Local energies for Rydberg atoms with blockade on the complete bipartite graph of 2 + 4 sites

The bonds ⟨ij⟩ are 1–3, 1–4, 1–5, 1–6, 2–3, 2–4, 2–5, 2–6. Each atom is 0 or 1 (excited, at energy δ), and bonded atoms are never both excited. Each allowed flip has amplitude −g. Enclose the lowest eigenvalue E₀ for
  (a) g = 1; δ = −4 on sites 1, 2 and 1 elsewhere
  (b) g = 3 on sites 1, 2 and 2 elsewhere; δ = 1
  (c) g = 2; δ = −3

Bounds are rounded outwards (lower ones down, upper ones up). Percentages come from the rounded numbers as printed.

(a) No off-diagonal element is positive, so by Perron–Frobenius some ground state is nonnegative and has every symmetry. Up to the site permutations (3 4 5 6), (1 2) and (3 4), the amplitudes (with their weights) are ψ₁ on 000000 (1), ψ₂ on 100000 (2), ψ₃ on 001000 (4), ψ₄ on 110000 (1), ψ₅ on 001100 (6), ψ₆ on 001110 (4), ψ₇ on 001111 (1). The weight w counts the configurations that share an amplitude. H is symmetric for the squared norm Σ wψ², and ⟨H⟩ = Σ wψ(Hψ)/Σ wψ². On the amplitudes, H acts as
  (Hψ)₁ = −2ψ₂ − 4ψ₃
  (Hψ)₂ = −ψ₁ − 4ψ₂ − ψ₄
  (Hψ)₃ = −ψ₁ + ψ₃ − 3ψ₅
  (Hψ)₄ = −2ψ₂ − 8ψ₄
  (Hψ)₅ = −2ψ₃ + 2ψ₅ − 2ψ₆
  (Hψ)₆ = −3ψ₅ + 3ψ₆ − ψ₇
  (Hψ)₇ = −4ψ₆ + 4ψ₇
The row sums are −6, −6, −3, −10, −2, −1, 0, so E₀ ≥ −10 (Gershgorin).

For any positive ψ, the lowest level is a weighted average of the entry-by-entry ratios Hψ/ψ, as the overlap of ψ with that nonnegative ground state shows. So the least ratio is a lower bound (Barta), while ⟨H⟩ is an upper bound. ψ = (1, 1, 1, 3, 1, 1, 1) gives Hψ = (−6, −8, −3, −26, −2, −1, 0), with ratios of about −6, −8, −3, −8.67, −2, −1, 0. The least gives E₀ ≥ −26/3 ≥ −8.6667, and ⟨H⟩ = (−6 − 16 − 12 − 78 − 12 − 4)/(1 + 2 + 4 + 9 + 6 + 4 + 1) = −128/27 ≤ −4.7407.

ψ = (1, 2, 1, 8, 1, 1, 1) gives Hψ = (−8, −17, −3, −68, −2, −1, 0), with ratios −8, −8.5, −3, −8.5, −2, −1, 0. The least gives E₀ ≥ −17/2 = −8.5, and ⟨H⟩ = (−8 − 68 − 12 − 544 − 12 − 4)/(1 + 8 + 4 + 64 + 6 + 4 + 1) = −81/11 ≤ −7.3636.

ψ = (5, 19, 1, 80, 1, 1, 1) gives Hψ = (−42, −161, −7, −678, −2, −1, 0), with ratios of about −8.4, −8.47, −7, −8.475, −2, −1, 0. The least gives E₀ ≥ −8.475, and ⟨H⟩ = (−210 − 6118 − 28 − 54240 − 12 − 4)/(25 + 722 + 4 + 6400 + 6 + 4 + 1) ≤ −8.4629.

Hence −8.475 ≤ E₀ ≤ −8.4629, a gap of 2.6% of the trial energy's depth below the best unsymmetrized configuration (at −8). Numerically (uncertified) E₀ ≈ −8.4735, so the upper bound has 88% of the slack.

(b) Now
  (Hψ)₁ = −6ψ₂ − 8ψ₃
  (Hψ)₂ = −3ψ₁ + ψ₂ − 3ψ₄
  (Hψ)₃ = −2ψ₁ + ψ₃ − 6ψ₅
  (Hψ)₄ = −6ψ₂ + 2ψ₄
  (Hψ)₅ = −4ψ₃ + 2ψ₅ − 4ψ₆
  (Hψ)₆ = −6ψ₅ + 3ψ₆ − 2ψ₇
  (Hψ)₇ = −8ψ₆ + 4ψ₇
The row sums are −14, −5, −7, −4, −6, −5, −4, so E₀ ≥ −14.

ψ = (6, 3, 3, 2, 2, 2, 2) gives Hψ = (−42, −21, −21, −14, −16, −10, −8), with ratios −7, −7, −7, −7, −8, −5, −4. The least gives E₀ ≥ −8, and ⟨H⟩ = (−252 − 126 − 252 − 28 − 192 − 80 − 16)/(36 + 18 + 36 + 4 + 24 + 16 + 4) = −473/69 ≤ −6.8550.

ψ = (12, 6, 6, 4, 4, 3, 3) gives Hψ = (−84, −42, −42, −28, −28, −21, −12), with ratios −7, −7, −7, −7, −7, −7, −4. The least gives E₀ ≥ −7, and ⟨H⟩ = (−1008 − 504 − 1008 − 112 − 672 − 252 − 36)/(144 + 72 + 144 + 16 + 96 + 36 + 9) = −3592/517 ≤ −6.9477.

Hence −7 ≤ E₀ ≤ −6.9477, a gap of 0.75% of the trial energy's depth below the best unsymmetrized configuration (at 0). Numerically E₀ ≈ −6.9647, so the lower bound has 67% of the slack.

(c) Now
  (Hψ)₁ = −4ψ₂ − 8ψ₃
  (Hψ)₂ = −2ψ₁ − 3ψ₂ − 2ψ₄
  (Hψ)₃ = −2ψ₁ − 3ψ₃ − 6ψ₅
  (Hψ)₄ = −4ψ₂ − 6ψ₄
  (Hψ)₅ = −4ψ₃ − 6ψ₅ − 4ψ₆
  (Hψ)₆ = −6ψ₅ − 9ψ₆ − 2ψ₇
  (Hψ)₇ = −8ψ₆ − 12ψ₇
The row sums are −12, −7, −11, −10, −14, −17, −20, so E₀ ≥ −20.

ψ = (2, 1, 2, 1, 2, 3, 5) gives Hψ = (−20, −9, −22, −10, −32, −49, −84), with ratios of about −10, −9, −11, −10, −16, −16.33, −16.8. The least gives E₀ ≥ −84/5 = −16.8, and ⟨H⟩ = (−40 − 18 − 176 − 10 − 384 − 588 − 420)/(4 + 2 + 16 + 1 + 24 + 36 + 25) = −409/27 ≤ −15.1481.

ψ = (2, 1, 3, 1, 5, 9, 17) gives Hψ = (−28, −9, −43, −10, −78, −145, −276), with ratios of about −14, −9, −14.33, −10, −15.6, −16.11, −16.24. The least gives E₀ ≥ −276/17 ≥ −16.2353, and ⟨H⟩ = (−56 − 18 − 516 − 10 − 2340 − 5220 − 4692)/(4 + 2 + 36 + 1 + 150 + 324 + 289) = −6426/403 ≤ −15.9454.

ψ = (7, 2, 12, 1, 23, 45, 89) gives Hψ = (−104, −22, −188, −14, −366, −721, −1428), with ratios of about −14.86, −11, −15.67, −14, −15.91, −16.02, −16.04. The least gives E₀ ≥ −1428/89 ≥ −16.0450, and ⟨H⟩ = (−728 − 88 − 9024 − 14 − 50508 − 129780 − 127092)/(49 + 8 + 576 + 1 + 3174 + 8100 + 7921) ≤ −15.9984.

Hence −16.0450 ≤ E₀ ≤ −15.9984, a gap of 1.2% of the trial energy's depth below the best unsymmetrized configuration (at −12). Numerically E₀ ≈ −16.0011, so the lower bound has 94% of the slack.